Is Seidl's plan optimal for four electrons with a softened Coulomb repulsion?

On a continuous line, the unit cells from x = 0 to 9 have constant densities ρ = A 0.2, B 0.45, C 0.7, D 0.6, E 0.3, F 0.15, G 0.35, H 0.6, J 0.65. Pairs at distance d repel with w = 1/√(d² + 9). V is the least mean repulsion of any plan, a joint distribution of the 4 positions with density ρ.

Bounds on V are rounded outwards (lower ones down, upper ones up), and percentages come from the printed numbers. Numbers after “at least” are rounded down, and those after “within” up, as is the constant κ.

With ∫xρ = 19.1 and ∫x²ρ ≈ 119.23, the mean d² of a pair is at most (2/3)(119.23 − 364.81/4) ≈ 18.7, which would need a fixed centre of mass. As w is falling and convex in d², V ≥ 1.140.

The running totals of ρ are 0.2, 0.65, 1.35, 1.95, 2.25, 2.4, 2.75, 3.35, 4. Seidl's plan puts particles where they reach t, t + 1, t + 2 and t + 3, for t uniform in (0, 1), moving linearly through
t | positions | repulsion, at the unrounded positions
0 | 0, 2.5, 4.17, 7.42 | 1.267
0.2 | 1, 2.79, 4.83, 7.75 | 1.314
0.25 | 1.11, 2.86, 5, 7.83 | 1.313
0.35 | 1.33, 3, 5.67, 8 | 1.302
0.4 | 1.44, 3.08, 6, 8.08 | 1.298
0.65 | 2, 3.5, 6.71, 8.46 | 1.305
0.75 | 2.14, 3.67, 7, 8.62 | 1.302
0.95 | 2.43, 4, 7.33, 8.92 | 1.300
1 | 2.5, 4.17, 7.42, 9 | 1.301
Integrating over t gives V ≤ 1.300418. The plan would be optimal if w were convex in d, but w is concave below d ≈ 2.12. The tangent at d = 3.82 stays under w down to 0, and using it on that stretch makes w convex and gives V ≥ 1.273048. The two differ because neighbours come within 1.50.

A plan on cell centres becomes a continuous one, with the same distances, when all particles slide together across their cells. This one gives V ≤ 1.3020:
probability | cells | d | repulsion, rounded
0.1 | ADEH | 3, 4, 7, 1, 4, 3 | 0.2357 + 0.2000 + 0.1313 + 0.3162 + 0.2000 + 0.2357 = 1.3189
0.1 | ADEJ | 3, 4, 8, 1, 5, 4 | 0.2357 + 0.2000 + 0.1170 + 0.3162 + 0.1715 + 0.2000 = 1.2404
0.15 | BDFJ | 2, 4, 7, 2, 5, 3 | 0.2774 + 0.2000 + 0.1313 + 0.2774 + 0.1715 + 0.2357 = 1.2933
0.25 | BDGJ | 2, 5, 7, 3, 5, 2 | 0.2774 + 0.1715 + 0.1313 + 0.2357 + 0.1715 + 0.2774 = 1.2648
0.05 | BEEJ | 3, 3, 7, 0, 4, 4 | 0.2357 + 0.2357 + 0.1313 + 0.3333 + 0.2000 + 0.2000 = 1.3360
0.1 | CCGJ | 0, 4, 6, 4, 6, 2 | 0.3333 + 0.2000 + 0.1491 + 0.2000 + 0.1491 + 0.2774 = 1.3089
0.25 | CCHH | 0, 5, 5, 5, 5, 0 | 0.3333 + 0.1715 + 0.1715 + 0.1715 + 0.1715 + 0.3333 = 1.3526

For a lower bound, take any plan and round each coordinate up or down at random, independently and without bias, to a mesh of spacing h. That adds a variance of h²/6 on average, so if w″ ≤ κ the repulsion rises by at most κh²/6 for each pair, or κh² in all. Here w″ peaks at d² = 13.5, and κ = 0.0075 suffices. Whatever the plan, each cell's weight goes equally to its ends, giving node occupations m. So for any potential u on the nodes, the rounded plan costs at least the mesh bound, Σmu + min(repulsion − Σu), minimized over all their configurations. For h = 1, with an optimal u rounded:
x = 0, 1, 2, 3, 4, 5, 6, 7, 8, 9: m = 0.1, 0.325, 0.575, 0.65, 0.45, 0.225, 0.25, 0.475, 0.625, 0.325; u = 0, 0.0857, 0.1708, 0.237, 0.259, 0.2382, 0.2097, 0.1843, 0.1163, 0.0345
Rounded down, Σmu is 0.67412 and the minimum is 0.61600, with particles at 1, 3, 6 and 8.

Finer meshes, with upper bounds from sliding plans across cells of side h (the best of which stands for V in gap/V), give
h | nodes | mesh bound | κh², rounded up | V ≥ | V ≤ | gap/V | time
1 | 10 | 1.2901 | 0.0075 | 1.2826 | 1.3020 | 1.5% | 0.02 s
1/2 | 19 | 1.2946 | 0.0019 | 1.2927 | 1.2976 | 0.38% | 0.03 s
1/4 | 37 | 1.29562 | 0.00047 | 1.29515 | 1.29642 | 0.098% | 0.1 s
1/8 | 73 | 1.29587 | 0.00012 | 1.29575 | 1.29608 | 0.025% | 1 s
1/16 | 145 | 1.295939 | 0.000030 | 1.295909 | 1.295986 | 0.0059% | 16 s

In the finest mesh plan, particles can coincide, and the centre of mass has variance 0.17, against 0.42 in Seidl's. A particle's mean distance to its nearest neighbour, by its cell, is (uncertified)
cell | A | B | C | D | E | F | G | H | J
Seidl's plan | 2.14 | 1.63 | 1.67 | 1.56 | 1.86 | 2.30 | 1.85 | 2.36 | 1.78
mesh plan | 2.97 | 2.00 | 0.59 | 1.68 | 0.89 | 2.24 | 2.21 | 0.93 | 2.67

The best of these bounds are 1.295909 ≤ V ≤ 1.295986, so Seidl's plan is too high by at least 0.34%. Changing the range in w = 1/√(d² + s), and taking the better of the mesh h = 1/8 and the bounds from Seidl's plan:
s | V ≥ | V ≤ | Seidl's plan | which is
1 | 1.8613 | 1.8614 | 1.8614 | optimal, as the tangent at d = 1.28 leaves w unchanged at all its distances
4 | 1.55433 | 1.55509 | 1.55509 | within 0.049%, but not proved optimal
25 | 0.95099 | 0.95110 | 0.95766 | too high by at least 0.68%
81 | 0.60642 | 0.60646 | 0.60904 | too high by at least 0.42%